Barta bounds for the even (2,0) level of charges 1 and 1 in a plane at R = 4

An electron in ℝ² has H = −½Δ − 1/r_A − 1/r_B in atomic units, with A and B fixed 4 apart. With ξ = (r_A+r_B)/4 and η = (r_B−r_A)/4, the even (2,0) state is f(ξ)g(η), where f has 2 nodes and g has no node. We enclose its energy E without any integral.

Bounds are rounded outwards (lower ones down, upper ones up). Gaps come from the printed bounds.

For E = −(1/8)p², 2r_Ar_B(H−E) acts on fg as the sum of
X = −(ξ²−1)∂² − ξ∂ + p²(ξ²−1) − 8ξ and Y = −(1−η²)∂² + η∂ + p²(1−η²).
X's third eigenvalue α and Y's lowest β grow with p and cancel at this level, so α + β ≥ 0 at some p proves E ≥ −(1/8)p². Barta's inequality, applied between the nodes, keeps them within the ranges of Xf/f and Yg/g for trial functions with the right numbers of nodes. These ratios have poles unless Xf and Yg vanish at the nodes.

From below, take p = 1.218, t = (ξ−1)/(ξ+1) in [0,1), and f = (ξ+1)^(2.785) e^(−1.218ξ)h(t). Then Xf/f has the term (2.436×3.285 − 8)ξ ≥ 0.00226, and the rest is −8.1768 − 6.3637t − [t(1−t)²h″ + (0.5 − 1.302t − 4.07t²)h′]/h. Put h = (t−0.0778)(t−0.4285)exp(∫v dt) with v ≈ 0.0245 + 0.0017t, which makes Xf vanish at 0.0778 and 0.4285. That makes the rest
−0.5954 − 0.0277t + 0.0206t² − 0.0020t³ − (8×10⁻⁵)t⁴ − (3×10⁻⁶)t⁵,
whose turning and end values are −0.5954 at t = 0, −0.6055 at 0.76 and −0.6046 at 1. Adding the ξ term's 0.00226, α ≥ −0.604.
Put g = exp(∫v dη) with v = 0.671η. Then Yg/g = 1.4835 − 1.4835η² − (1−η²)(0.671 + 0.4502η²) + η(0.671η)
= 0.8125 − 0.5918η² + 0.4502η⁴,
whose turning and end values are 0.8125 at η = 0, 0.6181 at ±0.81 and 0.6710 at ±1. So β ≥ 0.618, α + β ≥ 0.014, and E ≥ −(1/8)(1.218)² ≥ −0.1855. Here and below, coefficients are shown rounded, but each step and value uses the exact ones.

From above, take p = 1.205, and f = (ξ+1)^(2.819) e^(−1.205ξ)h(t). Then Xf/f has the term (2.41×3.319 − 8)ξ ≤ −0.00121, and the rest is −8.2033 − 6.5373t − [t(1−t)²h″ + (0.5 − 1.182t − 4.138t²)h′]/h. Put h = (t−0.0802)(t−0.4343)exp(∫v dt) with v ≈ 0.0348 − 0.0069t, which makes Xf vanish at 0.0802 and 0.4343. That makes the rest
−0.8350 + 0.0475t − 0.0620t² + 0.0037t³ + 0.0006t⁴ − (5×10⁻⁵)t⁵,
whose turning and end values are −0.8350 at t = 0, −0.8257 at 0.40 and −0.8452 at 1. Adding the ξ term's −0.00121, α ≤ −0.826.
Put g = exp(∫v dη) with v = 0.726η. Then Yg/g = 1.4520 − 1.4520η² − (1−η²)(0.726 + 0.5271η²) + η(0.726η)
= 0.7260 − 0.5271η² + 0.5271η⁴,
whose turning and end values are 0.7260 at η = 0, 0.5942 at ±0.71 and 0.7260 at ±1. So β ≤ 0.727, α + β ≤ −0.099, and E ≤ −(1/8)(1.205)² ≤ −0.1815.

At p = 1.218, α's floor −0.604 becomes −1.64 with the node 0.0778 at 0.0678, −5.61 with the node 0.0778 at 0.0878, −5.18 with the node 0.4285 at 0.4185 and −1.22 with the node 0.4285 at 0.4385. At p = 1.218, β's floor 0.618 becomes 0.00 without the coefficient 0.671. Without (ξ+1)^(2.785), Xf/f would fall like −6.782ξ and give no bound.

Tuning p, the nodes and the polynomials in the two exponents, of the listed degrees in t and η, gives these bounds on E. It starts from a fit to the finite-difference results below. The slack is how far the floors lie under α and β at the true p.
degrees | lower | upper | gap/(−E) | slack under α, β | time
2, 0 | −0.196 | −0.172 | 13% | 2×10⁻⁵, 0.7 | 80 ms
2, 2 | −0.1851 | −0.1831 | 1.1% | 2×10⁻⁵, 0.06 | 0.1 s
3, 4 | −0.18429 | −0.18410 | 0.10% | <10⁻⁶, 0.005 | 0.1 s
3, 6 | −0.184205 | −0.184189 | 0.0087% | <10⁻⁶, 0.0005 | 0.1 s
4, 8 | −0.1841978 | −0.1841965 | 0.00071% | <10⁻⁶, 4×10⁻⁵ | 0.1 s
5, 12 | −0.184197190 | −0.184197183 | 3.8×10⁻⁶% | <10⁻⁶, <10⁻⁶ | 0.2 s

Finite differences, uncertified, give E ≈ −0.184197 and α = −β ≈ −0.6699, with f vanishing at t ≈ 0.079 and 0.430. At degree 2, the best Yg/g touches its floor at ±0.81 (weight 1.00), the weights being the Lagrange multipliers of the search for the highest floor. As a distribution these have ⟨η²⟩ = 0.66, against the true 0.59.